Glauber dynamics of the Ising model with mixed couplings on the stack of honeycomb layers

Every site of the stack of honeycomb layers (each site has 3 in-plane bonds and 2 interlayer bonds) has a spin + or −. A configuration's weight has a factor 1/2 per in-plane bond with equal spins and 10/9 per interlayer bond with equal spins. At rate 1 each site is redrawn given the rest. Bound the generator's least nonzero decay rate Δ, for all large periodic systems whose sides are multiples of 6 cells.

All bounds and ranges are rounded outwards (lower limits down, upper ones up). The percentage width comes from the printed bounds.

Dobrushin's bound. A one-site difference between two coupled copies heals at rate 1. It spreads to a neighbour no faster than its influence, the total variation by which it changes that neighbour's law. So Δ ≥ 1 − Σ influence. Throughout, outside neighbours are treated as independent, even if shared or adjacent, which only adds cases. A site's law, as one neighbour (the partner) changes, with one row for each value of its odds:
other neighbours | odds +:− without the partner | P(+) if the partner is +, − | influence (decimals rounded up)
in-plane bond (largest only):
in-plane ++, interlayer ++ | 25:81 | 25/187, 50/131 | 0.2480
in-plane ++, interlayer +− | 1:4 | 1/9, 1/3 | 2/9
in-plane ++, interlayer −− | 81:400 | 81/881, 81/281 | 0.1964
in-plane +−, interlayer ++ | 100:81 | 50/131, 200/281 | 0.3301
in-plane +−, interlayer +− | 1:1 | 1/3, 2/3 | 1/3
in-plane +−, interlayer −− | 81:100 | 81/281, 81/131 | 0.3301
in-plane −−, interlayer +− | 4:1 | 2/3, 8/9 | 2/9
in-plane −−, interlayer −− | 81:25 | 81/131, 162/187 | 0.2480
interlayer bond:
in-plane +++, interlayer + | 5:36 | 25/187, 1/9 | 38/1683
in-plane +++, interlayer − | 9:80 | 1/9, 81/881 | 152/7929
in-plane ++−, interlayer + | 5:9 | 50/131, 1/3 | 19/393
in-plane ++−, interlayer − | 9:20 | 1/3, 81/281 | 38/843
in-plane +−−, interlayer + | 20:9 | 200/281, 2/3 | 38/843
in-plane +−−, interlayer − | 9:5 | 2/3, 81/131 | 19/393
in-plane −−−, interlayer + | 80:9 | 800/881, 8/9 | 152/7929
in-plane −−−, interlayer − | 36:5 | 8/9, 162/187 | 38/1683
Here 1 − (3·1/3 + 2·19/393) is about −0.097, so it fails.

Pairs. Minus the generator is a sum H of projectors hₓ = 1 − (conditional average over site x), which commute unless adjacent, so H² ≥ H + Σ{h,h′} over bonds. Also {h,h′} ≥ −c(h + h′), with c the two sites' maximal correlation given the rest. The largest distinct values:
bond | their odds without each other | joint weights | c²
in-plane | 1:1, 1:1 | [[1,2], [2,1]] | 3²/(3·3·3·3) = 1/9
interlayer | 5:9, 5:9 | [[50,81], [81,162]] | 1539²/(131·243·131·243) = 361/154449
So the largest c on each bond equals the largest influence, and this gains nothing on Dobrushin.

The coefficient of h may depend on the other sites, which h leaves alone. An exact check shows {h,h′} + ah + a′h′ ≥ 0 with these a, listed by the site's odds without its partner, for partner +, −:
interlayer bond: 5:36 → 0.023, 0.023; 9:80 → 0.02, 0.02; 9:20 → 0.045, 0.047; 20:9 → 0.047, 0.045; 9:5 → 0.049, 0.049; 80:9 → 0.02, 0.02; 36:5 → 0.023, 0.023; 5:9 → 0.049, 0.049
in-plane bond: 25:81 → 0.308, 0.236; 81:400 → 0.31, 0.182; 100:81 → 0.318, 0.347; 81:100 → 0.347, 0.318; 400:81 → 0.182, 0.31; 81:25 → 0.236, 0.308; 1:4 → 0.309, 0.208; 4:1 → 0.208, 0.309; 1:1 → 0.334, 0.334
Over its bonds, a site's a add up, for example, to 0.023 + 0.02 + 3·0.309 = 0.97 amid in-plane +++, interlayer +−; 2·0.049 + 0.236 + 2·0.318 = 0.97 amid in-plane ++−, interlayer ++; 0.045 + 0.049 + 0.208 + 2·0.334 = 0.97 amid in-plane ++−, interlayer +−; 2·0.047 + 0.182 + 2·0.347 = 0.97 amid in-plane ++−, interlayer −−; 2·0.047 + 2·0.347 + 0.182 = 0.97 amid in-plane +−−, interlayer ++; 0.045 + 0.049 + 0.208 + 2·0.334 = 0.97 amid in-plane +−−, interlayer +−; 2·0.049 + 2·0.318 + 0.236 = 0.97 amid in-plane +−−, interlayer −−. The largest possible sum is 0.97, so Δ ≥ 0.03.

Clusters. A semidefinite program shares the products in H² among the bonds and the connected sets of k sites, so that each set's Σb{h,h′} + Σah is ≥ 0 for every boundary. Then Δ ≥ 1 − Σa, summed over the sets that contain a site.
k | shapes | boundary cases | Δ ≥ (each a constant) | Δ ≥ (each a depends on the neighbours) | unknowns in the latter | seconds
2 | 2 | 81 | fails (≈ −0.097) | 0.0326 | 34 | 0.05
3 | 3 | 927 | fails (≈ −0.024) | 0.0638 | 163 | 1
Without the positive products of non-neighbours, k = 3 gives 0.0506.

Upper bound. Δ ≤ ⟨H²⟩/⟨H⟩ for any test function. Take Σεₓuₓ, with u = 1, −1 on +, − and ε changing sign across in-plane bonds only. With dₓ = hₓuₓ, the ratio is 1 + 2Σ_bonds Re(ε*ε′)⟨dd′⟩/Σ_sites |ε|²⟨d²⟩. Each average lies between its extremes over all boundary conditions of a surrounding patch:
patch | ⟨d²⟩ | ⟨dd′⟩ in-plane | ⟨dd′⟩ interlayer | Δ ≤
10 sites (0.03 s) | 0.516 to 0.803 | 0.126 to 0.235 | −0.0338 to −0.0146 | 0.493
14 sites (0.06 s) | 0.549 to 0.788 | 0.129 to 0.232 | −0.0333 to −0.0149 | 0.472
20 sites (0.8 s) | 0.595 to 0.759 | 0.138 to 0.225 | −0.0327 to −0.0167 | 0.411
Per cell, the last is 1 + (−6·0.138 − 4·0.0167)/(2·0.759). So 0.0638 ≤ Δ ≤ 0.411, a width of 84% of the upper bound.